Free energy of the spin-½ XYZ model on the sodalite net with two types of bond at T = 8

The infinite sodalite net has sites A to F in each cell (x,y,z). With a bare letter meaning cell 0, the bonds of type 1 are the translates of A–D(1,0,0), A–E(0,0,−1), B–D, B–F(0,0,−1), C–E and C–F(1,0,0); those of type 2 are the translates of A–B, A–C, B–C(0,1,0), D–E(0,1,0), D–F and E–F. Each site has Pauli matrices X, Y, Z, and H is the sum of XᵢXⱼ + 2 YᵢYⱼ + 3 ZᵢZⱼ over bonds of type 1 and (1/4) XᵢXⱼ + (1/2) YᵢYⱼ + (3/4) ZᵢZⱼ over bonds of type 2. Bound f = −T ln tr e^(−H/T) per site.

Bounds are rounded outwards (lower ones down, upper ones up). Gaps and their scale Δ come from the printed numbers, and Δ is rounded up.

Cover the lattice with copies of a tile of N sites. The product of their Gibbs states gives Nf ≤ −T ln tr e^(−H_tile/T) + ⟨cut bonds⟩ (Gibbs–Bogoliubov).

The tile 1 = C(−1,0,−1), 2 = E(−1,0,−1), 3 = F(0,0,−1), 4 = A(−1,0,0), 5 = B, 6 = D has the trace e^(2.90) + e^(2.59) + e^(2.12) + e^(1.75) + e^(3/2) + … ≈ 126.68, and the cut bonds average zero, so f ≤ −6.4555.

Now order the sites by z, then y, then x, then letter. Give each a shield, a few earlier sites, and let h be its bonds to earlier sites. By strong subadditivity, f is at least the mean over sites of ⟨h⟩ − T[S(site and shield) − S(shield)]. Each term alone is at least −T ln λmax(R), where R is e^(−h/T) traced over the site.
A has the earlier neighbour E(0,0,−1), and R = 2.251. Its shield then grows by F(0,0,−1), F(1,0,−1), B(0,−1,0).
B has the earlier neighbours A, F(0,0,−1), and R has eigenvalues 2.145, 2.236, 2.318, 2.366. Its shield then grows by A(−1,0,0), C(−1,0,0).
C has the earlier neighbours A, B(0,−1,0), and R has eigenvalues 2.000, 2.021, 2.040, 2.052. Its shield then grows by D(0,−1,0), C(−1,0,0).
D has the earlier neighbours B, A(−1,0,0), and R has eigenvalues 2.000, 2.402, 2.739, 2.942. Its shield then grows by C(−1,0,0), C.
E has the earlier neighbours C, D(0,−1,0), and R has eigenvalues 2.145, 2.236, 2.318, 2.366. Its shield then grows by C(−1,0,0), D.
F has the earlier neighbours E, D, C(−1,0,0), and R has eigenvalues 2.121 (×2), 2.251 (×2), 2.293 (×2), 2.461 (×2). Its shield then grows by E(−1,0,0).
So −(4/3) ln(2.251 × 2.366 × 2.052 × 2.942 × 2.366 × 2.461) gives f ≥ −6.98. The Markov entropy decomposition instead minimizes that mean over density matrices that agree wherever their images under H's symmetries overlap, with shields grown to k sites. Its gap to the best tiling's f ≤ −6.4555 is given relative to Δ = 1.01, the most that the best lower bound lets f lie below −T ln 2.
k | unknown averages | f ≥ | gap/Δ | time
1 | 39 | −6.7257 | 27% | 0.3 s
2 | 39 | −6.6710 | 21% | 0.3 s
3 | 141 | −6.5799 | 12% | 0.4 s
4 | 615 | −6.5469 | 9.0% | 2 s

These are some uncertified averages in the density matrices that attain those bounds.
average | k = 1 | k = 2 | k = 4
⟨XX⟩ on A, D(1,0,0) | −0.195 | −0.209 | −0.197
⟨YY⟩ on A, D(1,0,0) | −0.276 | −0.295 | −0.273
⟨ZZ⟩ on A, D(1,0,0) | −0.444 | −0.436 | −0.387
⟨XX⟩ on A, B | −0.039 | −0.036 | −0.033
⟨YY⟩ on A, B | −0.083 | −0.076 | −0.063
⟨ZZ⟩ on A, B | −0.299 | −0.183 | −0.129
⟨ZZ⟩ on A, F(0,0,−1) | 0.590 | 0.187 | 0.098
⟨ZZ⟩ on A, B(0,−1,0) | 0.883 | 0.770 | 0.093
⟨ZZ⟩ on B, A(−1,0,0) | 0.660 | 0.623 | 0.176

With translations as the only lattice symmetry, k = 3 gives −6.5864. For comparison, the high-temperature series −T ln 2 − (119/16)T⁻¹ − (195/32)T⁻² + (39347/1536)T⁻³ is no bound. It is set beside the bounds on f here.
T | k = 3 ≥ | tiles ≤ | series
32 | −22.424 | −22.404 | −22.418
16 | −11.589 | −11.544 | −11.573
8 | −6.580 | −6.455 | −6.520
4 | −4.835 | −4.466 | −4.613
2 | −4.610 | −3.971 | −3.426